The order of the low levels of HeH₃³⁺ (R × 2R rectangle, R = 1.5 bohr)

Two electrons move in the continuum around fixed nuclei: He, H(1), H(2) and H(3) go round a rectangle, whose side He–H(1) is R and whose side H(1)–H(2) is 2R, where R = 1.5. In atomic units Ĥ = h₁ + h₂ + 1/r₁₂, with h = −∇²/2 − 2/r_He − 1/r_H(1) − 1/r_H(2) − 1/r_H(3). Energies omit the nuclear repulsion, 1/1.5 + 2/1.5 + 1/3 + 2/3 + 1/3.354 + 2/3.354 ≈ 3.894. The point group is Cs, with He at (1.34, 0, 0), H(1) at (0.67, 1.34, 0), H(2) at (−2.01, 0, 0) and H(3) at (−1.34, −1.34, 0). Levels are numbered 1¹A′, 2¹A′, … in each sector. How much of their order can be proved?

Bounds are rounded outwards (lower ones down, upper ones up). Gaps come from the printed numbers.

The states of h below −0.619 are counted by the eigenvalues above 1 of its Birman–Schwinger kernel. Expanding that in 2024 Sturmians, with a bound on the rest, shows that eigenvalue number 28 is at most 0.985, so there are only 27: 18×a′ + 9×a″. Gaussian orbitals |i⟩ approximate those, and 5×a′ + 2×a″ more allow for correlation. Bounds on their residuals prove h ≥ Σ eᵢ|i⟩⟨i| − 0.619(1 − P), where P projects on all 34. These are the main ones used below, with their radius about the centre of charge, their mean inverse distance from each kind of centre (which shows where they sit) and their e:

orbital | √⟨r²⟩ | ⟨1/r_He⟩ | ⟨1/r_H(1)⟩ | ⟨1/r_H(2)⟩ | ⟨1/r_H(3)⟩ | e
1a′ | 1.52 | 1.94 | 0.75 | 0.31 | 0.34 | −3.341
2a′ | 1.96 | 0.44 | 0.40 | 0.90 | 0.92 | −2.261
3a′ | 1.92 | 0.73 | 1.14 | 0.37 | 0.40 | −2.014
1a″ | 2.18 | 0.59 | 0.52 | 0.34 | 0.36 | −1.592
4a′ | 2.2 | 0.54 | 0.41 | 0.72 | 0.52 | −1.575
5a′ | 2.5 | 0.44 | 0.49 | 0.52 | 0.70 | −1.488
6a′ | 3.0 | 0.57 | 0.41 | 0.29 | 0.33 | −1.329

Without repulsion a configuration has its bare energy, the sum of its e. A state with an electron outside P is only known to lie above −3.341 − 0.619 = −3.960, a ceiling on every bound from these orbitals. Bazley's projection restores part of the repulsion: by Cauchy–Schwarz, 1/r₁₂ is at least the operator that is (Q r₁₂ Q)⁻¹ on a set Q of configurations and 0 elsewhere, so that replacement lowers every level. Here Q holds all 1156 products, and the true Ĥ in the same space gives upper bounds (36 s). Each gap is relative to the level's distance below the one-electron ion at −3.336.

level | leading configuration (uncertified) | its bare energy | lower | upper | gap
1¹A′ | (1a′)² 89% | −3.341 − 3.341 = −6.682 | −5.688 | −5.606 | 3.6%
1³A′ | 1a′ 2a′ 97% | −3.341 − 2.261 = −5.602 | −5.243 | −5.232 | 0.58%
2¹A′ | 1a′ 2a′ 86% | −3.341 − 2.261 = −5.602 | −5.213 | −5.192 | 1.1%
2³A′ | 1a′ 3a′ 94% | −3.341 − 2.014 = −5.355 | −4.833 | −4.803 | 2.0%
3¹A′ | 1a′ 3a′ 66% | −3.341 − 2.014 = −5.355 | −4.720 | −4.664 | 4.2%
3³A′ | 1a′ 4a′ 64% | −3.341 − 1.575 = −4.916 | −4.537 | −4.521 | 1.4%
4¹A′ | 1a′ 4a′ 40% | −3.341 − 1.575 = −4.916 | −4.496 | −4.454 | 3.8%
1³A″ | 1a′ 1a″ 89% | −3.341 − 1.592 = −4.933 | −4.471 | −4.455 | 1.4%
1¹A″ | 1a′ 1a″ 78% | −3.341 − 1.592 = −4.933 | −4.440 | −4.419 | 1.9%
4³A′ | 1a′ 5a′ 61% | −3.341 − 1.488 = −4.829 | −4.403 | −4.382 | 2.0%
5¹A′ | 1a′ 5a′ 47% | −3.341 − 1.488 = −4.829 | −4.356 | −4.320 | 3.7%
5³A′ | 1a′ 6a′ 84% | −3.341 − 1.329 = −4.670 | −4.260 | −4.244 | 1.8%

The same calculation puts every other level at −4.230 or above, so exactly 6·1 + 6·3 = 24 states lie lower, counting each level's spin and spatial degeneracy. The proved order is 1¹A′ < 1³A′ < 2¹A′ < 2³A′ < 3¹A′ < 3³A′ < {4¹A′, 1³A″} < 1¹A″ < 4³A′ < 5¹A′ < 5³A′, with overlapping enclosures in braces.

Separate Temple–Lehmann bounds with correlated Gaussians narrow 1¹A′ to [−5.614927, −5.614737], 1³A′ to [−5.233409, −5.233093], 2¹A′ to [−5.19570, −5.19476] and 1³A″ to [−4.45870, −4.45753].

Where one configuration makes up at least half of both a triplet and a singlet of the same symmetry, the best of these enclosures test Hund's rule. The means are those of the pure configuration in each spin:

configuration | levels | ⟨r₁₂⟩ | ⟨1/r₁₂⟩ | singlet − triplet | lower level
1a′ 2a′ | 1³A′, 2¹A′ | 2.92, 2.84 | 0.383, 0.441 | [0.037393, 0.038649] | triplet
1a′ 3a′ | 2³A′, 3¹A′ | 2.08, 1.81 | 0.563, 0.765 | [0.083, 0.169] | triplet
1a′ 1a″ | 1³A″, 1¹A″ | 2.27, 2.10 | 0.523, 0.622 | [0.01753, 0.03970] | triplet